Cutting a C₂₃H₁₇ radical with four hexagons into fragments: lower bounds in the Hubbard model

The molecule is C₂₃H₁₇, with the SMILES [CH](c1ccccc1)c1ccc2ccc(-c3ccccc3)cc2c1. Its 23 carbons, numbered in that order, have one π orbital each, and the 26 bonds are 1–2–…–7, 8–9–…–20, 21–22–23, 1–8, 2–7, 8–23, 11–22, 14–21 and 15–20. The Hamiltonian is H = −t Σ hᵢⱼ + U Σ nᵢ↑nᵢ↓, where hᵢⱼ = Σσ (c†ᵢσ cⱼσ + h.c.) hops along a bond. Here t = 1 and U = 6, so energies are in units of t.

We bound E₀, the lowest energy of this finite lattice model with 23 π electrons, using interacting pieces of at most six atoms.

Bounds are rounded outwards (lower ones down, upper ones up). Gaps and percentages come from the printed numbers.

From above, the best determinant found gives −8.360 and a matrix-product state of bond dimension 300 gives E₀ ≤ −10.670, with a hopping energy of −19.8. For a lower bound, put xᵢ = nᵢ − 1 and qᵢ = xᵢ²/2. Since Σxᵢ = 0, the on-site terms equal 6Σqᵢ. If H is cut into pieces, E₀ is at least the sum of their lowest eigenvalues, each taken over all electron numbers N and spins S (Anderson's bound).

Start with the stars (an atom and its neighbours). Each term is shared equally among those of the 23 pieces that contain it. Like pieces share a row.

piece | how many | N, S | energy ≥
−(1/2)(h₁₂ + h₂₃ + h₂₇) + 2(q₁ + q₃ + q₇) + (3/2)q₂ | 2 | 4, 1 | −0.8773
−(1/2)(h₁₂ + h₁₈) + 2q₁ + (3/2)(q₂ + q₈) | 3 | 3, 1/2 | −0.6813
−(1/2)(h₂₃ + h₃₄) + (3/2)q₂ + 2(q₃ + q₄) | 8 | 3, 1/2 | −0.6500
−(1/2)(h₃₄ + h₄₅) + 2(q₃ + q₄ + q₅) | 6 | 3, 1/2 | −0.6181
−(1/2)(h₁₀,₁₁ + h₁₁,₁₂ + h₁₁,₂₂) + 2(q₁₀ + q₁₂) + (3/2)(q₁₁ + q₂₂) | 4 | 4, 1 | −0.9086

So E₀ ≥ −2×0.8773 − 3×0.6813 − 8×0.6500 − 6×0.6181 − 4×0.9086 = −16.3415. The pieces' ground states disagree: ⟨h₁₀,₁₁⟩ is 0.91 in {10, 11, 12, 22} but 1.17 in {9, 10, 11} (the symmetry-averaged trial state has 0.68), and ⟨q₁₄⟩ is 0.070 in {14, 21, 22} but 0.141 in {13, 14, 15, 21} (the trial state has 0.077). Moving a little of a term to the piece where it contributes the higher energy raises the sum.

The next table tunes the shares, then adds a free-electron piece that spans the whole graph (its minimum is −Σ|one-electron levels|), and then lets overlapping pieces trade terms Sᵢ·Sⱼ, xᵢxⱼ and longer hops that cancel in the sum. A linking piece is a bond that those rings miss, with its neighbours if that makes at most six.

pieces | how many | atoms in each | equal | tuned | free piece | trades | gap/hopping energy | seconds
bonds | 26 | 2 | −28.00 | −27.91 | −23.66 | −23.66 | 66% | 5.0
stars | 23 | 3–4 | −16.35 | −13.51 | −13.51 | −13.29 | 13% | 9.2
connected triples | 35 | 3 | −17.76 | −15.40 | −15.40 | −15.37 | 24% | 15
hexagons with linking pieces | 7 | 5–6 | −13.81 | −12.40 | −12.40 | −12.20 | 7.7% | 30
connected sets of four | 52 | 4 | −17.13 | −12.95 | −12.95 | −12.45 | 9.0% | 70
bonds with all their neighbours | 26 | 4–6 | −15.61 | −12.41 | −12.41 | −12.07 | 7.1% | 61

For the bonds with all their neighbours, the three steps remove 65%, 0% and 7% of the equal shares' gap.

Here is a whole certificate on the hexagons with linking pieces, with the shares from the column “tuned” rounded. A piece's slack is its mean in the trial state less its bound.

piece | copies | N, S | energy ≥ | slack
−0.8h₁₂ − 0.2h₁₈ − 0.6(h₂₃ + h₂₇) + 3.1q₁ + 6.6q₂ + 0.6(q₃ + q₇) − 0.1q₈ | 1 | 5, 1/2 | −0.970 | 0.172
−0.2h₁₂ − 0.8h₁₈ − 0.6h₈₉ − 0.5h₈,₂₃ + 2.9q₁ − 0.1q₂ + 6.2q₈ + 0.9q₉ + 0.2q₂₃ | 1 | 5, 1/2 | −0.951 | 0.182
−0.4(h₂₃ + h₂₇) − (h₃₄ + h₄₅ + h₅₆ + h₆₇) − 0.5q₂ + 5.4(q₃ + q₇) + 6(q₄ + q₅ + q₆) | 1 | 6, 0 | −2.185 | 0.071
−0.4h₈₉ − 0.5(h₈,₂₃ + h₁₁,₂₂) − (h₉,₁₀ + h₁₀,₁₁ + h₂₂,₂₃) − 0.1q₈ + 5.1q₉ + 6q₁₀ + 3q₁₁ + 3.2q₂₂ + 5.8q₂₃ | 1 | 6, 0 | −2.317 | 0.512
−(h₁₁,₁₂ + h₁₂,₁₃ + h₂₁,₂₂) − 0.5(h₁₁,₂₂ + h₁₃,₁₄) − 0.6h₁₄,₂₁ + 3q₁₁ + 6q₁₂ + 5.1q₁₃ + 0.6q₁₄ + 6.1q₂₁ + 2.8q₂₂ | 1 | 6, 0 | −2.433 | 0.487
−0.5h₁₃,₁₄ − h₁₄,₁₅ − 0.4h₁₄,₂₁ − 0.6(h₁₅,₁₆ + h₁₅,₂₀) + 0.9q₁₃ + 5.4q₁₄ + 6.6q₁₅ + 0.6(q₁₆ + q₂₀) − 0.1q₂₁ | 1 | 6, 0 | −1.365 | 0.268
−0.4(h₁₅,₁₆ + h₁₅,₂₀) − (h₁₆,₁₇ + h₁₇,₁₈ + h₁₈,₁₉ + h₁₉,₂₀) − 0.6q₁₅ + 5.4(q₁₆ + q₂₀) + 6(q₁₇ + q₁₈ + q₁₉) | 1 | 5, 1/2 or 7, 1/2 | −2.231 | 0.089

So E₀ ≥ −0.970 − 0.951 − 2.185 − 2.317 − 2.433 − 1.365 − 2.231 = −12.452. The slacks add up to 1.781, which is this certificate's gap up to rounding, and 29% of that lies in the piece on {8, 9, 10, 11, 22, 23}. The best entry in the table of all the cuts gives −12.07 ≤ E₀ ≤ −10.670.